Smearing bounds for an electron gas in two bands

Point charges Z fill space on a rigid background of charge density −3/(4πr_s³), with Coulomb forces, in Hartree units. We bound the ground-state energy per particle, ε, at r_s = 0.2, 1, 8 and 60.

Species | Fixed share | Z | Principal masses | Statistics
A | 0.1 | 1 | 1, 1, 5 | Fermi, two flavours
B | 0.9 | 1 | 4, 4, 80 | Fermi, two flavours

Bounds are rounded outwards (lower ones down, upper ones up), and each species' trial energy is rounded up. Gaps come from the printed numbers.

Following Lieb and Narnhofer, smear each charge over a radius R, with a share Q(y) of it within yR. By Newton's theorem that lowers the repulsion, and with the self-energies Z²α/R added the electrostatic energy is positive. Here α = (1 + ∫₀¹Q²/y² dy)/2. The background costs ZβR²/(2r_s³) more, with β = ∫₀¹y² dQ. The best R = r_s∛(Zα/β) bounds the potential energy by −cZ^(5/3)/r_s, where c = (3/2)∛(α²β).

(a) The density ∝ y²(1 + 4y²) has Q = (7/27)y⁵ + (20/27)y⁷, so Q²/y² = (49/729)y⁸ + (280/729)y¹⁰ + (400/729)y¹². Then 2α = 1 + 49/6561 + 280/8019 + 400/9477 = 1017590/938223, and β = 5/27 + 140/243 = 185/243. So ∛(α/β) = 0.8931 and c ≤ 0.9109.

(b) The density ∝ y(1 + 2y²)(1 − y³) has Q = (63/55)y⁴ + (84/55)y⁶ − (36/55)y⁷ − (56/55)y⁹, so Q²/y² = (3969/3025)y⁶ + (10584/3025)y⁸ − (4536/3025)y⁹ + (7056/3025)y¹⁰ − (13104/3025)y¹¹ + (1296/3025)y¹² − (9408/3025)y¹³ + (4032/3025)y¹⁴ + (3136/3025)y¹⁶. Then 2α = 1 + 567/3025 + 1176/3025 − 2268/15125 + 7056/33275 − 1092/3025 + 1296/39325 − 672/3025 + 1344/15125 + 3136/51425 = 45518256/36768875, and β = 42/55 + 63/55 − 28/55 − 504/605 = 343/605. So ∛(α/β) = 1.030 and c ≤ 0.9017.

(c) The density ∝ y(1 + 3y³)(1 − y⁴) has Q = (154/173)y⁴ + (264/173)y⁷ − (77/173)y⁸ − (168/173)y¹¹, so Q²/y² = (23716/29929)y⁶ + (81312/29929)y⁹ − (23716/29929)y¹⁰ + (69696/29929)y¹² − (92400/29929)y¹³ + (5929/29929)y¹⁴ − (88704/29929)y¹⁶ + (25872/29929)y¹⁷ + (28224/29929)y²⁰. Then 2α = 1 + 3388/29929 + 40656/149645 − 2156/29929 + 69696/389077 − 6600/29929 + 5929/448935 − 88704/508793 + 4312/89787 + 1344/29929 = 39793424/33071545, and β = 308/519 + 616/519 − 308/865 − 1848/2249 = 6776/11245. So ∛(α/β) = 0.9995 and c ≤ 0.9030.

The uniform ball has α = β = 3/5 and c = 9/10, the best of these. Ideal Fermi seas, with the masses' geometric mean, bound the kinetic energy by (0.1 × 0.139215 + 0.9 × 0.0948639)/r_s² = 0.0992990/r_s². From above, fermions take the best of a Fermi sea, a polarized one and a polarized determinant of Gaussians on a bcc lattice. The species are either mixed but independent, or apart in neutral domains, and the table has each one's energy per particle.

r_s | 0.2 | 1 | 8 | 60
ε ≥, (a) | −2.073 | −0.8117 | −0.1124 | −0.01516
ε ≥, (b) | −2.027 | −0.8025 | −0.1112 | −0.01501
ε ≥, (c) | −2.033 | −0.8038 | −0.1114 | −0.01503
ε ≥, uniform balls | −2.018 | −0.8008 | −0.1110 | −0.01498
A mixed | 2.474 (sea) | −0.0620 (sea) | −0.0340 (crystal) | −0.00605 (crystal)
B mixed | 0.519 (sea) | −0.3163 (polarized) | −0.0820 (crystal) | −0.01315 (crystal)
ε ≤, mixed | 0.715 | −0.2908 | −0.0772 | −0.01244
A apart | 13.986 (sea) | 0.2125 (sea) | −0.0556 (crystal) | −0.01216 (crystal)
B apart | 0.626 (sea) | −0.3220 (polarized) | −0.0845 (crystal) | −0.01359 (crystal)
ε ≤, apart | 1.962 | −0.2685 | −0.0816 | −0.01344
best gap/(0.9/r_s) | 61% | 57% | 26% | 10%